Bazley's bounds for two electrons on a 3-sphere, with truncated Coulomb repulsion

Two electrons on the surface of a 3-sphere in ℝ⁴ have H = −½(∇₁² + ∇₂²) + V, with V = 5/(1 + r) along the chord r, for unit radius. E is the second level of symmetry ¹S, whose states are functions of r alone.

Bounds are rounded outwards (lower ones down, upper ones up). Gaps come from the printed numbers.

Write the state as f(r) times the free state with orbital momenta 0 and 0. On f, H = K + V, and means ⟨…⟩ have the weight r²(4 − r²)^(1/2) on [0, 2]. Here Krᵏ = ¼k(k + 4) rᵏ − k(k + 1) rᵏ⁻², so Kr² = −6 + 3r² and Kr⁴ = −20r² + 8r⁴. ⟨Krᵏ⟩ = 0 and ⟨r⟩ = μ = (64/15)/π ≈ 1.358122 give ⟨r²⟩ = 2, ⟨r³⟩ = (16/7)μ, ⟨r⁴⟩ = 5, ⟨r⁵⟩ = (128/21)μ, ⟨r⁶⟩ = 14, ⟨r⁷⟩ = (4096/231)μ, ⟨r⁸⟩ = 42 and ⟨r⁹⟩ = (163840/3003)μ.

K has eigenfunctions f₀ = 1, f₁ = 1 − (1/2)r² and f₂ = 1 − (4/3)r² + (1/3)r⁴, at 0, 3 and 8, and ⟨f₁²⟩ = ⟨1 − r² + (1/4)r⁴⟩ = 1 − 2 + 5/4 = 1/4 and ⟨f₂²⟩ = ⟨1 − (8/3)r² + (22/9)r⁴ − (8/9)r⁶ + (1/9)r⁸⟩ = 1 − 16/3 + 110/9 − 112/9 + 14/3 = 1/9. If P projects on the first n, Schwarz's inequality gives Bazley's V ≥ P(PV⁻¹P)⁻¹P. K plus this smaller operator is an n × n matrix with all other levels untouched, so its levels are lower bounds. V⁻¹ = (1 + r)/5 needs
⟨f₀|1 + r|f₀⟩ = ⟨1 + r⟩ = 1 + μ
⟨f₀|1 + r|f₁⟩ = ⟨1 + r − (1/2)r² − (1/2)r³⟩ = 1 + μ − 1 − (8/7)μ = −(1/7)μ
⟨f₁|1 + r|f₁⟩ = ⟨1 + r − r² − r³ + (1/4)r⁴ + (1/4)r⁵⟩ = 1/4 + (5/21)μ
⟨f₀|1 + r|f₂⟩ = ⟨1 + r − (4/3)r² − (4/3)r³ + (1/3)r⁴ + (1/3)r⁵⟩ = −(1/63)μ
⟨f₁|1 + r|f₂⟩ = ⟨1 + r − (11/6)r² − (11/6)r³ + r⁴ + r⁵ − (1/6)r⁶ − (1/6)r⁷⟩ = −(5/99)μ
⟨f₂|1 + r|f₂⟩ = ⟨1 + r − (8/3)r² − (8/3)r³ + (22/9)r⁴ + (22/9)r⁵ − (8/9)r⁶ − (8/9)r⁷ + (1/9)r⁸ + (1/9)r⁹⟩ = 1/9 + (15/143)μ.
Normalized, V⁻¹ ≈ [[0.4716, −0.07761, −0.01293], [−0.07761, 0.4587, −0.08231], [−0.01293, −0.08231, 0.4564]], which is inverted before rounding.
For n = 2, inverting and adding K gives [[2.1811, 0.3690], [0.3690, 5.2426]], with second eigenvalue 3.71185 + √(1.53075² + 0.3690²) ≈ 5.286 < 8, so E ≥ 5.286.
For n = 3, inverting and adding K gives [[2.189, 0.394, 0.133], [0.394, 5.324, 0.430], [0.133, 0.430, 10.272]], with second eigenvalue 5.333 < 15, so E ≥ 5.333.

Rayleigh–Ritz in the same functions gives upper bounds. Here are the bounds on E, with gaps relative to V's shift of this level, about 2.34.
n | lower | upper | gap
2 | 5.286 | 5.392 | 4.5%
3 | 5.333 | 5.344 | 0.47%
4 | 5.3391 | 5.3422 | 0.13%
8 | 5.34165 | 5.34179 | 0.0060%
16 | 5.3417750 | 5.3417798 | 0.00021%
32 | 5.34177957 | 5.34177973 | 6.8×10⁻⁶%
Inner projections and Rayleigh–Ritz on 8 powers of r, odd ones included (30 ms), give 5.3417797204 ≤ E ≤ 5.3417797295.